6 to 59 fermions held together by a power-law potential

N identical fermions move in the three-dimensional continuum at zero total momentum, with H = Σpᵢ²/2m + Σv(rᵢⱼ) over all pairs and v(r) = r⁴. Units are ħ = m = 1. They have three spin states. Bound the bottom E of the spectrum when these hold 2 + 2 + 2, 4 + 4 + 4, 6 + 6 + 5 or 20 + 20 + 19 particles.

Bounds are rounded outwards (lower ones down, upper ones up), with each boson energy in the summary rounded up. Gaps come from the printed numbers.

Pairs. At zero total momentum H is the sum over pairs of ap² + v with a = 2/N (Hall–Post), so an even pair is above that operator's lowest even level, and an odd pair above its lowest odd one. Even pairs outnumber odd ones by at most Σ(column − row) over the Young diagram whose columns are the spin populations.
Stars. H is also half the sum, over each choice of a central particle, of the others moving independently around it in ap² + v with a = 1/(N − 1) (Lévy-Leblond). They must fill its levels by Pauli's rule. Let Fₙ be the sum of the lowest n states; labels such as 1p count the levels within a partial wave. A spin state with n particles then contributes [(N − n)Fₙ + nFₙ₋₁]/2.
Upper bounds come from determinants of oscillator orbitals, the lowest being exp(−r²/2s), filled in the order x, y, z, xx, xy, xz, yy, …. With Q quanta, their internal kinetic energy is (Q + (3/2)(N − 1))/2s, and their potential energy is a sum of Talmi integrals Iₖ, the means of v in the densities r²ᵏ exp(−r²/2s). As v is convex in r², any tangent α + λr² lies below it, and that solvable problem bounds E from the same side (envelope theory).

N = 2 + 2 + 2. At a = 1/3 the even and odd levels are at least 1.826 and 3.417. The diagram gives 3, so at least 6 of the 15 pairs are odd, and E ≥ 9 × 1.826 + 6 × 3.417 ≥ 36.93. At a = 1/5 the lowest states are at or above 1.299 (1s) and 2.431 (1p ×3), so E ≥ 6 F₂ + 3 F₁ = 6 × 3.730 + 3 × 1.299 ≥ 26.27. The determinant has Q = 3 and ⟨H⟩ = 5.25/s + (33/4)I₀ + (9/2)I₁ + (9/4)I₂. At s = 0.184, I₀, I₁, … ≈ 0.5078, 1.185, 2.133, so ⟨H⟩ ≈ 28.533 + 14.321 and E ≤ 42.86. The tangent at r = 0.949 has α ≈ −0.8111 and λ ≈ 1.801, so E ≥ 15α + 10.5√(12λ) ≥ 36.64.

N = 4 + 4 + 4. At a = 1/6 the even and odd levels are at least 1.150 and 2.152. The diagram gives −6, so at least 36 of the 66 pairs are odd, and E ≥ 30 × 1.150 + 36 × 2.152 ≥ 111.9. At a = 1/11 the lowest states are at or above 0.768 (1s) and 1.437 (1p ×3), so E ≥ 12 F₄ + 6 F₃ = 12 × 5.079 + 6 × 3.642 ≥ 82.8. The determinant has Q = 9 and ⟨H⟩ = 12.75/s + (93/4)I₀ + (63/2)I₁ + (45/4)I₂. At s = 0.143, I₀, I₁, … ≈ 0.3067, 0.7157, 1.288, so ⟨H⟩ ≈ 89.2 + 44.2 and E ≤ 133.4. The tangent at r = 0.874 has α ≈ −0.58351 and λ ≈ 1.5278, so E ≥ 66α + 25.5√(24λ) ≥ 115.8.

N = 6 + 6 + 5. At a = 2/17 the even and odd levels are at least 0.912 and 1.706. The diagram gives −24, so at least 80 of the 136 pairs are odd, and E ≥ 56 × 0.912 + 80 × 1.706 ≥ 187.5. At a = 1/16 the lowest states are at or above 0.598 (1s), 1.119 (1p ×3) and 1.707 (1d ×5), so E ≥ 11 F₆ + 12 F₅ + 2.5 F₄ = 11 × 7.369 + 12 × 5.662 + 2.5 × 3.955 ≥ 158.8. The determinant has Q = 19 and ⟨H⟩ = 21.5/s + (2447/64)I₀ + (1033/16)I₁ + (321/32)I₂ + (253/16)I₃ + (471/64)I₄. At s = 0.121, I₀, I₁, … ≈ 0.2196, 0.5124, 0.9224, 1.449, 2.094, so ⟨H⟩ ≈ 177.7 + 89.1 and E ≤ 266.8. The tangent at r = 0.867 has α ≈ −0.5650 and λ ≈ 1.503, so E ≥ 136α + 43√(34λ) ≥ 230.5.

N = 20 + 20 + 19. At a = 2/59 the even and odd levels are at least 0.3979 and 0.7445. The diagram gives −493, so at least 1102 of the 1711 pairs are odd, and E ≥ 609 × 0.3979 + 1102 × 0.7445 ≥ 1062. At a = 1/58 the lowest states are at or above 0.2535 (1s), 0.4744 (1p ×3), 0.7236 (1d ×5), 0.7771 (2s), 0.9959 (1f ×7) and 1.0700 (2p ×3), so E ≥ 39 F₂₀ + 40 F₁₉ + 9.5 F₁₈ = 39 × 16.2531 + 40 × 15.1831 + 9.5 × 14.1131 ≥ 1375. The determinant has Q = 132 and ⟨H⟩ ≈ 109.5/s + (1.4734×10⁵) s². At s = 0.0719, ⟨H⟩ ≈ 1523 + 762 and E ≤ 2285. The tangent at r = 0.789 has α ≈ −0.3875 and λ ≈ 1.245, so E ≥ 1711α + 219√(118λ) ≥ 1991.

Summary. The first bound puts every pair in the even level. The gap is between the best lower bound and the upper one, relative to the trial state's kinetic energy.
N | no Pauli rule | parity | stars | envelope | upper bound | gap
2 + 2 + 2 | 27.39 | 36.93 | 26.27 | 36.64 | 42.86 | 21% (parity)
4 + 4 + 4 | 75.9 | 111.9 | 82.8 | 115.8 | 133.4 | 20% (envelope)
6 + 6 + 5 | 124.0 | 187.5 | 158.8 | 230.5 | 266.8 | 20% (envelope)
20 + 20 + 19 | 680 | 1062 | 1375 | 1991 | 2285 | 19% (envelope)
Subtracting the energy of a Gaussian state of as many bosons proves that antisymmetry costs at least 36.93 − 27.75 = 9.18 for N = 6, 115.8 − 77.0 = 38.8 for N = 12, 230.5 − 125.7 = 104.8 for N = 17 and 1991 − 690 = 1301 for N = 59.